A two-dimensional electron and a repulsive charge in a magnetic field and a parabolic dot, with a flux line: moment bounds

In effective atomic units H = ½(p + A)² + (9/32)r² + 1/r in the continuum plane, with A_φ = r + 0.5/r and no spin. Enclose E, the lowest level that goes as e^(imφ) with m = −2 and vanishes at the origin.

Bounds are rounded outwards (lower ones down, upper ones up). Gaps and percentages come from the printed numbers.

The radial potential is 1.125/r² + 1/r − 1.5 + 0.78125r². Without the charge, the lowest radial function is g = r^(3/2) exp(−0.625r²), at 1.625. Write E = 1.625 − b. Then b < 0, and g as a trial gives b ≥ −0.842 > −1.25.

The true radial function ψ is positive, so μⱼ = ∫rʲgψ dr are moments of a positive measure. Testing the equation against rʲg gives (b + 1.25j)μⱼ₊₁ = −μⱼ + ½j(j + 3)μⱼ₋₁. From μ₀ = 1,
  μ₁ = −1/b
  μ₂ = (−μ₁ + 2μ₀)/(b + 1.25) = (4 + 8b)/[b(5 + 4b)]
  μ₃ = (−μ₂ + 5μ₁)/(b + 2.5) = (−58 − 56b)/[b(5 + 4b)(5 + 2b)]
  μ₄ = (−μ₃ + 9μ₂)/(b + 3.75) = (952 + 1952b + 576b²)/[b(5 + 4b)(5 + 2b)(15 + 4b)]
  μ₅ = (−μ₄ + 14μ₃)/(b + 5) = (−13132 − 16960b − 3712b²)/[b(5 + 4b)(5 + 2b)(15 + 4b)(5 + b)]
  μ₆ = (−μ₅ + 20μ₄)/(b + 6.25) = (433328 + 924800b + 401408b² + 46080b³)/[b(5 + 4b)(5 + 2b)(15 + 4b)(5 + b)(25 + 4b)]

So every Hankel determinant of the moments is positive. Each is cleared of positive factors here, and solved within the interval left so far.
  μ₀μ₂ − μ₁²: −5 + 8b² > 0, so b ≤ −0.79056.
  μ₁μ₃ − μ₂²: 105 + 80b − 112b² − 64b³ > 0, so b ≥ −0.81540.
  3×3, from μ₀ to μ₄: −7750 + 9375b + 53800b² + 17600b³ − 51840b⁴ − 39424b⁵ − 7168b⁶ > 0, so b ≤ −0.80739.
  3×3, from μ₁ to μ₅: 4961000 + 14636125b + 10921900b² − 8955200b³ − 19564160b⁴ − 12062464b⁵ − 3127296b⁶ − 290816b⁷ > 0, so b ≥ −0.80808.

To illustrate, take b a little off the final result. At b = −0.82, μ₁ to μ₃ are 1.21951, 1.81509 and 2.54909, and the matrix from μ₁ has pivots 1.22 and −0.15. At b = −0.8, μ₁ to μ₄ are 1.25000, 1.66667, 2.69608 and 4.17082, and the matrix from μ₀ has pivots 1.00, 0.104 and −2.2. So both are excluded.

Exact root isolation continues this, with abs(b) taken at the last upper bound:
last moment | degree in b | b ≥ | b ≤ | gap/abs(b) | seconds
μ₂ | 2 | −0.842 | −0.790 | 0.064 | <0.001
μ₃ | 3 | −0.816 | −0.790 | 0.032 | 0.001
μ₄ | 6 | −0.8154 | −0.8073 | 0.010 | 0.003
μ₅ | 7 | −0.80808 | −0.80739 | 8.5e-4 | 0.003
μ₆ | 12 | −0.80808 | −0.80781 | 3.3e-4 | 0.007
μ₇ | 14 | −0.807848 | −0.807818 | 3.7e-5 | 0.009
μ₈ | 20 | −0.807848 | −0.807836 | 1.5e-5 | 0.02
μ₉ | 22 | −0.8078378 | −0.8078362 | 2.0e-6 | 0.02
μ₁₀ | 30 | −0.80783773 | −0.80783717 | 6.9e-7 | 0.03
So 2.43283717 ≤ E ≤ 2.43283773. First-order theory gives b ≈ −√1.25·Γ(2)/Γ(5/2) ≈ −0.8410, which overstates the repulsion by 4.1%.